He⁺ in a three-quarter ball with a Neumann wall: Temple and Lehmann bounds

In atomic units, H = −½∇² − 2/r acts in the 3D continuum region r < 2, 0 < φ < 3π/2, with ∂ψ/∂r = 0 at r = 2 and ψ = 0 on the flat part of the boundary. The wave function is regular at r = 0. Enclose E, the lowest level with the angular factor (sin θ)^(2/3) sin(2φ/3). Levels are counted within that sector.

Bounds, including intermediate ones, are rounded outwards (lower ones down, upper ones up). Gaps and percentages come from the printed numbers.

If E < ρ ≤ E₂, the second level, then (H − E)(H − ρ) ≥ 0. That gives Temple's E ≥ ⟨H⟩ − variance/(ρ − ⟨H⟩) whenever ⟨H⟩ < ρ. A polynomial with one node whose local energy Hψ/ψ is proved to exceed 1.34 shows that E₂ does too. Rounding down, take ρ = 1.3.

The angular factor is an eigenfunction of the angular Laplacian with eigenvalue −10/9. Put r = 2x and write the radial function as r^(2/3) f(x). On 0 < x < 1,
  Hf = [−3x f″ − 10f′ − 24f]/(24x).
The measure is x^(10/3) dx, and f needs f′(1) = −(2/3)f(1). The first three basis functions are
  f₁ = 5 − 2x,  Hf₁ = −(25/6)/x + 2
  f₂ = 8x − 5x²,  Hf₂ = −(10/3)/x − 31/12 + 5x
  f₃ = 11x² − 8x³,  Hf₃ = −143/12 + 5x + 8x²
i, j | ⟨fᵢ, fⱼ⟩ | ⟨fᵢ, Hfⱼ⟩ | ⟨Hfᵢ, Hfⱼ⟩
1, 1 | 2619/988 | −36/13 | 3673/1092
1, 2 | 999/418 | −18693/7904 | 1027/336
2, 2 | 459/209 | −5319/2717 | 478025/165984
1, 3 | 11232/5225 | −13635/6688 | 32479/11856
2, 3 | 351/175 | −13653/8360 | 709381/260832
3, 3 | 10071/5425 | −17217/13300 | 1433713/501600

Alone, f₁ has ⟨H⟩ = −304/291 ≈ −1.0447 and variance 0.1775. Subtracting 0.1775/2.345 ≈ 0.0757 gives E ≥ −1.1204.
The 2×2 secular equation ε² − 0.304009ε − 1.56699 ≈ 0 has roots −1.1089 and 1.4130 (rounded up), so E ≤ −1.1089. Lehmann's vector, which maximizes the Temple bound, is near
  f = 49f₁ − f₂ = 245 − 106x + 5x²,
  Hf = −(1205/6)/x + 1207/12 − 5x,
with ⟨H⟩ ≈ −1.0467 and variance 0.1729. Subtracting 0.1729/2.347 ≈ 0.0737 gives E ≥ −1.1204.
The 3×3 secular equation ε³ − 7.17014ε² + 0.0913563ε + 10.3796 ≈ 0 has roots −1.1138, 1.3425 and 6.9416 (rounded up), so E ≤ −1.1138. Lehmann's vector is near
  f = 10f₁ − 11f₂ + 3f₃ = 50 − 108x + 88x² − 24x³,
  Hf = −5/x + 38/3 − 40x + 24x²,
with ⟨H⟩ ≈ −1.0736 and variance 0.1006. Subtracting 0.1006/2.374 ≈ 0.0424 gives E ≥ −1.1160.

More polynomials close the gap, which is given relative to Δ = E₂ − E ≈ 2.46:
functions | Ritz upper | Temple with Ritz's vector | Lehmann lower | gap/Δ | seconds
1 | −1.044 | −1.121 | −1.121 | 0.031 | 0.002
2 | −1.108 | −1.129 | −1.121 | 0.0053 | 0.002
3 | −1.1138 | −1.1164 | −1.1159 | 8.5e-4 | 0.003
4 | −1.11414 | −1.11427 | −1.11425 | 4.5e-5 | 0.004
6 | −1.114148230 | −1.114148308 | −1.114148291 | 2.5e-8 | 0.006

At ρ = 1.3, raising the lower bound from −1.1159 to −1.114148291 closes 83% of the 3-function gap.

The sector's lowest level of H + g/r is concave in g, with slope ⟨1/r⟩. Local-energy bounds put it above −1.0361 at g = 0.1, above −1.1933 at g = −0.1 and below −1.1141 at g = 0. The two chords give 0.780 ≤ ⟨1/r⟩ ≤ 0.792.